Energy bounds for the spin-1 Ising–Heisenberg chain with bonds from the substitution A → AB, B → AABB

An infinite chain has spins Sₙ of length 1 (ħ = 1). A bond of type A adds 0.5 SᶻₙSᶻₙ₊₁ to H, and one of type B adds Sₙ·Sₙ₊₁. The letters are those of the infinite word that A → AB, B → AABB generates. Bound the ground-state energy per site, e.

Bounds are rounded outwards (lower ones down, upper ones up). Gaps come from the printed bounds.

The word begins ABAABBABABAABBAABBABAABB. The letter counts transform by [[1, 2], [1, 2]], with leading eigenvalue 3, so A and B have frequencies 1/2 and 1/2. Counting longer words in the substituted ones gives theirs likewise. Share each term equally among the windows of three spins that hold it. H is the sum of the windows' operators, so e is at least the mean of their lowest levels.

bonds | frequency | operator | lowest level
AA | 1/6 | 0.25 Sᶻ₁Sᶻ₂ + 0.25 Sᶻ₂Sᶻ₃ | −0.5
AB | 1/3 | 0.25 Sᶻ₁Sᶻ₂ + 0.5 S₂·S₃ | −1.0743
BA | 1/3 | 0.5 S₁·S₂ + 0.25 Sᶻ₂Sᶻ₃ | −1.0743
BB | 1/6 | 0.5 S₁·S₂ + 0.5 S₂·S₃ | −1.5

So e ≥ −1.0496.

On four spins equal shares give −1.0350. Shares may depend on the word, if they still add up along the chain. These optimized and rounded ones do better:

bonds | frequency | operator | lowest level
AAB | 1/6 | 0.3 Sᶻ₂Sᶻ₃ + 0.1 S₃·S₄ | −0.4245
ABA | 1/6 | 0.2 Sᶻ₁Sᶻ₂ + 0.8 S₂·S₃ + 0.2 Sᶻ₃Sᶻ₄ | −1.7188
ABB | 1/6 | 0.2 Sᶻ₁Sᶻ₂ + 0.5 S₂·S₃ + 0.4 S₃·S₄ | −1.5047
BAA | 1/6 | 0.1 S₁·S₂ + 0.3 Sᶻ₂Sᶻ₃ | −0.4245
BAB | 1/6 | 0.1 S₁·S₂ + 0.1 Sᶻ₂Sᶻ₃ + 0.1 S₃·S₄ | −0.4216
BBA | 1/6 | 0.4 S₁·S₂ + 0.5 S₂·S₃ + 0.2 Sᶻ₃Sᶻ₄ | −1.5047

So e ≥ −0.9998.

On five spins equal shares give −1.0132. These optimized and rounded ones do better:

bonds | frequency | operator | lowest level
AABB | 1/6 | 0.3 Sᶻ₂Sᶻ₃ + 0.3 S₃·S₄ + 0.2 S₄·S₅ | −0.9919
ABAA | 1/9 | 0.6 S₂·S₃ + 0.5 Sᶻ₃Sᶻ₄ | −1.4153
ABAB | 1/18 | 0.6 S₂·S₃ + 0.5 Sᶻ₃Sᶻ₄ + 0.4 S₄·S₅ | −2.1081
ABBA | 1/6 | 0.2 Sᶻ₁Sᶻ₂ + 0.3 S₂·S₃ + 0.2 S₃·S₄ | −0.9081
BAAB | 1/6 | 0 | 0
BABA | 1/6 | 0 | 0
BBAA | 1/18 | 0.4 S₁·S₂ + 0.6 S₂·S₃ + 0.5 Sᶻ₃Sᶻ₄ | −1.8989
BBAB | 1/9 | 0.4 S₁·S₂ + 0.6 S₂·S₃ + 0.5 Sᶻ₃Sᶻ₄ + 0.4 S₄·S₅ | −2.4959

So e ≥ −0.9739.

From above, cut the chain into blocks in symmetrized ground states, so that cut bonds average to zero. For example, open blocks have ground energies −0.500 for A, −2.000 for B, −2.649 for AAB, −2.481 for ABA, −3.398 for ABB and −4.055 for BAB. Optimized cuts give e ≤ −0.749 for blocks of up to 2 spins, −0.902 for 4, −0.918 for 6, −0.935 for 8 and −0.942 for 10. With up to six, the main blocks are ABBAB (67% of the spins) and BAABB (33%). After 6 substitutions A and B become blocks of 486 and 972 spins that tile the chain with the frequencies of A and B. On them, matrix-product states of bond dimension 16 have energies of at most −469.57 and −940.32, so the mean energy over the mean length gives e ≤ −0.9670.

In the optimized lower bounds below, each window may pass to the next any operator on their common spins, which can beat the shares printed above. A gap is the distance to −0.9670, as a fraction of |e| ≈ 0.9670.

spins | words | equal shares | gap | optimized | gap | time
3 | 4 | −1.0496 | 8.5% | −1.036 | 7.1% | 0.3 s
4 | 6 | −1.0350 | 7.0% | −0.985 | 1.9% | 1 s
5 | 8 | −1.0132 | 4.8% | −0.9719 | 0.51% | 16 s

Hence −0.9719 ≤ e ≤ −0.9670. The lower bound comes from the optimized windows of five spins in this table, by a separate certificate that is not printed.